Relaxation rate of a facilitated spin chain with additive rates

In equilibrium the sites of an infinite chain independently hold 0 or 1, with probabilities 9/25 and 16/25. Site i is redrawn at a rate equal to the number of the sets {i + 1} and {i + 2} that hold only 1's. Bound the generator's gap Δ.

All bounds are rounded outwards (lower ones down, upper ones up). The percentage width comes from the printed bounds, as does the percentage after “at least”, which is rounded down.

Minus the generator is H = Σhᵢ, where hᵢ = g(1 − average over site i), and the rate g depends on the context, which is written with a dot for that site. A site with 11 on its right is always mobile, so that string can spread to free any site, and only constants are invariant.

On 2 free sites (in parentheses) between fixed ones, the nonzero blocks of H are
(00,01,10,11)01: [[16,−16,0,0], [−9,25,0,−16], [0,0,16,−16], [0,−9,−9,18]]/25, eigenvalues 0, 2/5, 1, 8/5
(00,01,10,11)10: [[32,−16,−16,0], [−9,41,0,−32], [−9,0,25,−16], [0,−18,−9,27]]/25, eigenvalues 0, 1, 7/5, 13/5
(00,01,10,11)11: [[48,−32,−16,0], [−18,50,0,−32], [−9,0,41,−32], [0,−18,−18,36]]/25, characteristic polynomial x(x − 2)(25x² − 125x + 132), eigenvalues 0, (25 − √97)/10, 2, (25 + √97)/10
(01,11)00: [[16,−16], [−9,9]]/25, eigenvalues 0, 1

On 3 free sites, the slowest blocks of H are
(000,001,010,011,100,101,110,111)01: [[16,−16,0,0,0,0,0,0], [−9,41,0,−16,0,−16,0,0], [0,0,32,−16,0,0,−16,0], [0,−9,−9,50,0,0,0,−32], [0,0,0,0,16,−16,0,0], [0,−9,0,0,−9,34,0,−16], [0,0,−9,0,0,0,25,−16], [0,0,0,−18,0,−9,−9,36]]/25, characteristic polynomial x(5x − 2)(x − 1)(5x − 8)(x − 2)(625x³ − 3125x² + 4100x − 1312), eigenvalues 0, 2/5, 0.477, 1, 1.42, …
(000,001,010,011,100,101,110,111)10: [[32,−16,−16,0,0,0,0,0], [−9,57,0,−32,0,−16,0,0], [−9,0,41,−16,0,0,−16,0], [0,−18,−9,59,0,0,0,−32], [0,0,0,0,32,−16,−16,0], [0,−9,0,0,−9,50,0,−32], [0,0,−9,0,−9,0,34,−16], [0,0,0,−18,0,−18,−9,45]]/25, characteristic polynomial x(x − 1)(5x − 7)(x − 2)(5x − 13)(625x³ − 4375x² + 8650x − 4512), eigenvalues 0, 0.826, 1, 7/5, 2, …

A short certificate, checked exactly, is M = 0.45{h₁,h₂} + 0.55{h₂,h₃} + {h₁,h₃} + ΣᵢΣ_P aᵢ(P) g(P) Pᵢ ≥ 0, where h = Σg(P) P, with one projector P for each context:
context | g | a₁, a₂, a₃ | g − Σa
·01 | 1 | 0.75, −0.4, 0.5 | 0.15
·10 | 1 | 0.01, 0.25, 0.59 | 0.15
·11 | 2 | 0.65, 0.4, 0.8 | 0.15
The anticommutators have total weight 1 at each distance up to 2, as in H², and farther terms commute and have products ≥ 0. So the translates of M add up to at most H² − 0.15H, and Δ ≥ 0.15.

Upper bounds. A test function Σₓe^(ikx)uₓ gives Δ ≤ f/S, its Dirichlet form over its variance, per site. Below, [w] is 1 where the string w occurs and 0 elsewhere. For u = [000000] at k = 0, f sums probability × rate × |change|² over one direction of each move that contributes: 00000(1→0)01 0.0008916 × 9/25 × 4; 00000(1→0)10 0.0008916 × 9/25 × 1; 00000(1→0)11 0.001585 × 18/25 × 1; 10000(1→0)01 0.001585 × 9/25 × 1. S is the Fourier sum of the covariances at all distances, and both come from unrounded values. The best few distinct bounds from each length of string, with k the best multiple of π/2 or π/3 for each u:
u | mean | covariance at distance 0, 1, … | k | S | f | Δ ≤
[0] | 9/25 | 144/625 | 0 | 144/625 | 4608/15625 | 32/25
[00] | 81/625 | 0.113, 0.0299 | 0 | 67392/390625 | 1928448/9765625 | 372/325
[10] | 144/625 | 0.177, −0.0531 | π | 0.283 | 0.310 | 1.10
[000] | 729/15625 | 0.0445, 0.0146, 0.00387 | 0 | 3977424/48828125 | 17356032/244140625 | 48/55
[100] | 0.0829 | 0.0761, −0.00688, −0.00688 | π/2 | 0.0898 | 0.102 | 1.14
[0000] | 0.0168 | 0.0165, 0.00576, 0.00189, 0.000502 | 0 | 0.03284 | 0.02559 | 0.780
[00000] | 0.00605 | 0.00601, 0.00214, 0.000747, 0.000246, … | 0 | 0.0124 | 0.00921 | 0.743
[000000] | 0.00218 | 0.00217, 0.000779, 0.000277, 0.0000968, … | 0 | 0.004559 | 0.003317 | 0.728
Optimizing u on 2, 3, 7, 9 sites (2, 4, 64, 256 parameters, 0.3 s) gives Δ ≤ 1.09, 0.810, 0.548, 0.505.

Lower bounds. Let εₘ be the least nonzero level of m consecutive terms with the worst fixed boundary. Terms more than 2 apart commute, so their products are ≥ 0, and ‖h‖ ≤ 2. Squaring the block and adding its translates, as Knabe did, then gives Δ ≥ (mεₘ − 2² × 2)/(m − 2), which no length below makes positive. More flexibly, a semidefinite program makes Σᵢⱼhᵢhⱼ/(m − |i − j|) − γΣhᵢ/m + Y⊗1 − 1⊗Y ≥ 0 on the block, where Y acts on the excited states of m − 1 terms, within each class of strings that they connect. Over all translates Y cancels and only distant products are missing, so H² ≥ γH and Δ ≥ γ.
m | largest matrix | εₘ ≥ | that boundary | unknowns in Y | γ | seconds
3 | 8 | 2/5 | …01 | 19 | 0.217 | 0.02
4 | 16 | 2/5 | …01 | 91 | 0.325 | 0.04
5 | 32 | 2/5 | …01 | 395 | 0.394 | 0.1
6 | 64 | 0.3892 | …01 | 1643 | 0.402 | 1
7 | 128 | 0.3853 | …01 | 6699 | 0.406 | 37
8 | 256 | 0.3818 | …01 | – | not run | 0.1

What mattered at m = 6. Each version of that inequality is limited by a worst block state (uncertified), whose products at distance 0, 1, … add up to about the best γ, in units of its energy. With Y = 0 it has 5, 6, 11, 23, 16, 39% of its energy on successive terms, whereas Y forces equal shares.
version | % of its energy in the leading contexts | products by distance | γ
Y = 0 | ·01: 71, ·10: 21, ·11: 8 | 1.083, −0.203, −0.796, 0.026, 0.014, 0.001 | 0.124
no products beyond distance 2 | ·01: 54, ·11: 29, ·10: 17 | 1.289, −0.089, −0.914 | 0.286
full | ·01: 55, ·11: 29, ·10: 16 | 1.287, −0.078, −0.858, 0.027, 0.022, 0.003 | 0.402

So 0.406 ≤ Δ ≤ 0.505, a width of 20% of the upper bound. The level ε₈ ≤ 0.3819, with 1, 2, 4, 7, 8, 21, 16, 41% of its energy on successive terms, lies at least 5.9% below Δ: the ends put it inside the bulk gap.